Eight strictly correlated electrons in a power-law dot with a super-Gaussian core

In the continuous plane, eight electrons have a density ρ that is the sum of a part ∝ exp(−r³), holding 4, and a part ∝ (1 + r²/100)⁻⁵, holding 4. Pairs at distance d repel with w = 1/d. V is the least mean repulsion of any plan, a joint distribution of the 8 positions with density ρ.

Bounds on V and on integrals are rounded outwards (lower ones down, upper ones up), and percentages come from the printed numbers unless stated otherwise. The tangent's constant term is rounded down.

For a closed-form bound, project each position stereographically to a unit vector X in three dimensions, with r = 0.97 on the equator. Then 1/d = cc′/|X − X′| for c² = 1.94/(0.9409 + r²). By its tangent in |X − X′|² near 1.55², 1/|X − X′| is at least 0.6991 + 0.2685 X·X′. The pair sums are squares of Σc and ΣcX less self-terms, and a mean square is at least the squared mean. With ∫ρc ≥ 6.124, ∫ρc² ≤ 6.200 and |∫ρcX| ≥ 0.66, this gives V ≥ ½[0.6991(6.124² − 6.200) + 0.2685(0.66² − 6.200)] ≥ 10.1.

Upper bounds. The mean number N(r) within r is 1, 2, … at r = 0.476, 0.704, 0.932, 1.28, 2.73, 4.35, 6.44. Cut ρ into 1600 thin annuli of equal weight, deal them into 200 equally likely configurations, optimize each one's angles and rotate it at random. Placing electrons at N(r) = t, 1 + t, 2 + t, … for 0 < t < 1 gives V ≤ 10.8093, the zigzag t, 2 − t, 2 + t, 4 − t, 4 + t, … gives 10.6942, and annealing the deal gives 10.6828 (3 s).

Lower bounds. Suppose w ≥ g = u(r) + u(r′) + Σ_{l≤L} K_l(r, r′) cos lθ at all radii and mutual angles θ, where each kernel K_l is positive semidefinite. Summed over all pairs and self-pairs, its term is a sum of squared multipole moments, which average at least those of ρ (zero for l > 0). So V ≥ 7∫ρu + ½∬ρρK₀ − ½Σ∫ρK_l(r, r). A semidefinite program finds g in 18 radial splines, and interval arithmetic checks it everywhere, lowering it slightly where needed. Gaps to the best plan are relative to its repulsion:
L | unknowns | V ≥ | gap | time | g at r = r′ = 1.3
0 | 171 | 8.8939 | 17% | 4 s | 0.383
1 | 342 | 10.4440 | 2.2% | 8 s | 0.516 + 0.145 cos θ
2 | 513 | 10.6626 | 0.19% | 9 s | 0.574 + 0.227 cos θ + 0.037 cos 2θ
3 | 684 | 10.6660 | 0.16% | 10 s | 0.581 + 0.239 cos θ + 0.044 cos 2θ + 0.003 cos 3θ
4 | 855 | 10.6667 | 0.15% | 16 s | 0.581 + 0.238 cos θ + 0.044 cos 2θ + 0.003 cos 3θ + 0.001 cos 4θ

So 10.6667 ≤ V ≤ 10.6828. What follows is uncertified. In the best plan, multipole fluctuations account for 6% of the unrounded gap (l = 0), 7% (l = 1), 5% (l = 2) and 5% (l = 3). The rest is any other l, w − g on the plan's pairs, and discretization.

The bound's derivative approximates the Kantorovich potential v = δV/δρ; a trap −v would balance the repulsion. The last three columns are averages over the best plan, for an electron at r and for the count within r:
r | N(r) | ρ | v − v(11) | r² × outward force | distance to nearest neighbour | count's variance
0.21 | 0.20 | 1.4 | 4.96 | 0.05 | 0.86 | 0.16
0.36 | 0.58 | 1.4 | 4.74 | 0.22 | 0.91 | 0.24
0.56 | 1.35 | 1.2 | 4.35 | 0.66 | 0.93 | 0.23
0.73 | 2.12 | 1.0 | 3.97 | 1.22 | 0.90 | 0.30
0.9 | 2.87 | 0.73 | 3.60 | 1.71 | 0.99 | 0.28
1.1 | 3.58 | 0.42 | 3.20 | 2.24 | 1.1 | 0.27
1.6 | 4.36 | 0.068 | 2.43 | 3.21 | 1.4 | 0.23
2.9 | 5.10 | 0.034 | 1.36 | 4.38 | 2.5 | 0.09
4.2 | 5.91 | 0.023 | 0.859 | 5.18 | 3.4 | 0.14
5.6 | 6.66 | 0.013 | 0.537 | 5.71 | 4.7 | 0.23
7.8 | 7.40 | 0.0047 | 0.239 | 6.21 | 6.8 | 0.24
11 | 7.83 | 0.00097 | 0 | 6.56 | 10 | 0.14

How closely the rounded series for g follow w at r = r′ = 1.3:
θ | w | L = 1 | L = 2 | L = 4
15° | 2.947 | 0.656 | 0.825 | 0.852
30° | 1.486 | 0.642 | 0.789 | 0.809
45° | 1.005 | 0.619 | 0.735 | 0.746
60° | 0.769 | 0.589 | 0.669 | 0.675
75° | 0.632 | 0.554 | 0.601 | 0.603
90° | 0.544 | 0.516 | 0.537 | 0.538
105° | 0.485 | 0.478 | 0.483 | 0.484
120° | 0.444 | 0.444 | 0.442 | 0.443
150° | 0.398 | 0.390 | 0.396 | 0.396
180° | 0.385 | 0.371 | 0.384 | 0.385

Each program's dual is a relaxed pair distribution. In any plan 8 + 2⟨Σ_{i<j} cos lθ⟩ is a mean square, but these distributions need to keep it nonnegative only for l ≤ L:
l | L = 1 | L = 2 | L = 4 | plan
1 | 0.2 | 0.4 | 0.4 | 0.3
2 | −37 | 0.8 | 0.7 | 0.5
3 | 26 | −11 | 4 | 5
4 | 35 | 29 | 32 | 34
5 | −10 | −10 | −5 | 1.8
6 | −5 | 22 | 12 | 6

Some of the plan's configurations, as radii and angles from the outermost, with their repulsion before rounding:
6.4 at 0°, 6.2 at 134°, 4.1 at 246°, 1.3 at 66°, 1.0 at 335°, 0.98 at 157°, 0.71 at 246°, 0.15 at 64°: repulsion 10.9
7.8 at 0°, 5.3 at 143°, 3.8 at 244°, 1.6 at 68°, 1.2 at 332°, 0.80 at 154°, 0.63 at 247°, 0.26 at 42°: repulsion 10.8
9.3 at 0°, 4.4 at 149°, 3.8 at 245°, 1.8 at 62°, 1.2 at 323°, 0.71 at 144°, 0.60 at 241°, 0.33 at 31°: repulsion 10.7
10 at 0°, 4.4 at 165°, 3.4 at 263°, 2.3 at 69°, 1.0 at 338°, 0.79 at 159°, 0.55 at 252°, 0.40 at 61°: repulsion 10.6
15 at 0°, 4.3 at 173°, 3.1 at 278°, 2.7 at 67°, 0.86 at 348°, 0.86 at 168°, 0.51 at 258°, 0.45 at 78°: repulsion 10.4